Delsarte–Yudin and Cohn–Woo three-point bounds for 9 axes on ℝP⁵ with the Gaussian core exp(−2r²)

N = 9 undirected axes in ℝ⁶ act as classical particles. Two at an angle θ have the distance r = sin θ. The energy E sums exp(−2r²) over all 36 pairs, and E₀ is its minimum.

Bounds are rounded outwards (lower ones down, upper ones up). The percentages that pairs and triples leave or close come from the printed bounds.

With t = cos²θ, a pair has f(t) = exp(2t − 2). The zonal polynomials of ℝP⁵ are P₁ = (6t − 1)/5, P₂ = (80t² − 48t + 3)/35, P₃ = (112t³ − 120t² + 30t − 1)/21, P₄ = (2304t⁴ − 3584t³ + 1680t² − 240t + 5)/165, … By the addition theorem, each structure factor S_k = 1 + (2/9) Σ_pairs P_k(t) is a sum of squares. For h = Σ c_k P_k,
E = 40.5 c₀ − 4.5 h(1) + Σ_pairs (f − h) + 4.5 Σ_(k≥1) c_k S_k,
so E₀ ≥ 40.5 c₀ − 4.5 h(1) if h ≤ f and c₁, c₂, … ≥ 0.

Where should h touch f? The uniform moments are ⟨t^j⟩ = 1/6, 1/16, … If S₁ to S_m vanished, a particle's 8 partners would have Σ t^j = 9⟨t^j⟩ − 1 = 1/2, −7/16, … up to j = m. Rule m, the Gauss or Radau quadrature for these sums, puts w partners at each root t of a polynomial. As f's derivatives are nonnegative, its Hermite interpolant there is an h ≤ f. Each has c_k ≥ 0, and proves E₀ ≥ 4.5 Σ w f. The last column is the rule's own 1 + Σ w P_(m+1)(t), which no real configuration can make negative. All entries are calculated from the unrounded t and w.
m | polynomial | t (w) | f(t) | lower bound | S_(m+1)
1 | 16t − 1 | 1/16 (8) | 0.1534 | 5.5207 | 1.1
At m = 2, the rule has a root outside (0, 1). Rule 1 has S₃ = 1.2, S₄ = 0.79, S₅ = 1.2, S₆ = 0.88, S₇ = 1.1, and nothing negative up to k = 12, so by duality those degrees add nothing.

The tangent at t = 0.05 is, to 5 decimals,
h = 0.14957 + 0.29914(t − 0.05)
= 0.13461 + 0.29914t
= 0.18447 + 0.24928 P₁.
Here f − h = (t − 0.05)² f⁽²⁾(ξ)/2 ≥ 0, h(1) = 0.43375 and E₀ ≥ 5.519.

Rule 1 needs equiangular axes with Σ_z (x·z)(z·y) = (3/2) x·y. Among the 7 triangles on a pair, positive minus negative products of cosines would number (−1/2)/√t = −2, so 2.5 would be positive, which isn't an integer. About one particle, each of its partners would see others at azimuthal cosines 0.2 (×2.5), −0.333 (×4.5), so (from the unrounded values) their structure factors on S⁴ would start 0, 0, 1.49, 0.98, 0.85, 1.3.

For three distinct particles x, y, z let u = x·y, v = x·z, p = y·z − uv and q = (1 − u²)(1 − v²). The zonal polynomials of the azimuths about x become Q₀ = 1, Q₁ = p, Q₂ = (5p² − q)/4, Q₃ = (7p³ − 3pq)/4, Q₄ = (21p⁴ − 14p²q + q²)/8, Q₅ = (33p⁵ − 30p³q + 5pq²)/8, … Averaged over triples, for i, j of the parity of k, M_k[i, j] = 7⟨u^i v^j Q_k⟩ + ⟨u^(i+j) (1 − u²)^k⟩ is positive semidefinite, by the same addition theorem, and the Gram determinant requires q ≥ p². A semidefinite program adds this up to total degree D, and interval arithmetic verifies its bound (D = 20 lost precision and is left out).
D | moments | nearest shells t (w) with w > 0.06, uncertified | lower bound | seconds
8 | 14 | 0.06 (8) | no gain | 0.1
12 | 33 | 0.06 (8) | no gain | 0.2
16 | 63 | 0.06 (8) | no gain | 0.6

The best of 1000 numerical descents has, numerically, 2 kinds of site (6 + 3). Its pairs lie at t = 0.004 (×6), 0.032 (×6), 0.036 (×6), 0.060 (×3), 0.100 (×3), 0.103 (×3), 0.111 (×6), 0.123 (×3), where f = 0.1365, 0.1442, 0.1454, 0.1526, 0.1654, 0.1664, 0.1691, 0.1732 (at the unrounded t). Its verified energy gives 5.5207 ≤ E₀ ≤ 5.5436. Random positions average 7.387, so the correlation energy (the amount that the upper bound saves) is 1.843. Pairs alone leave 1.2% of the correlation energy. Triples close 0% of that at D = 8, 0% at D = 12 and 0% at D = 16, leaving 1.2%.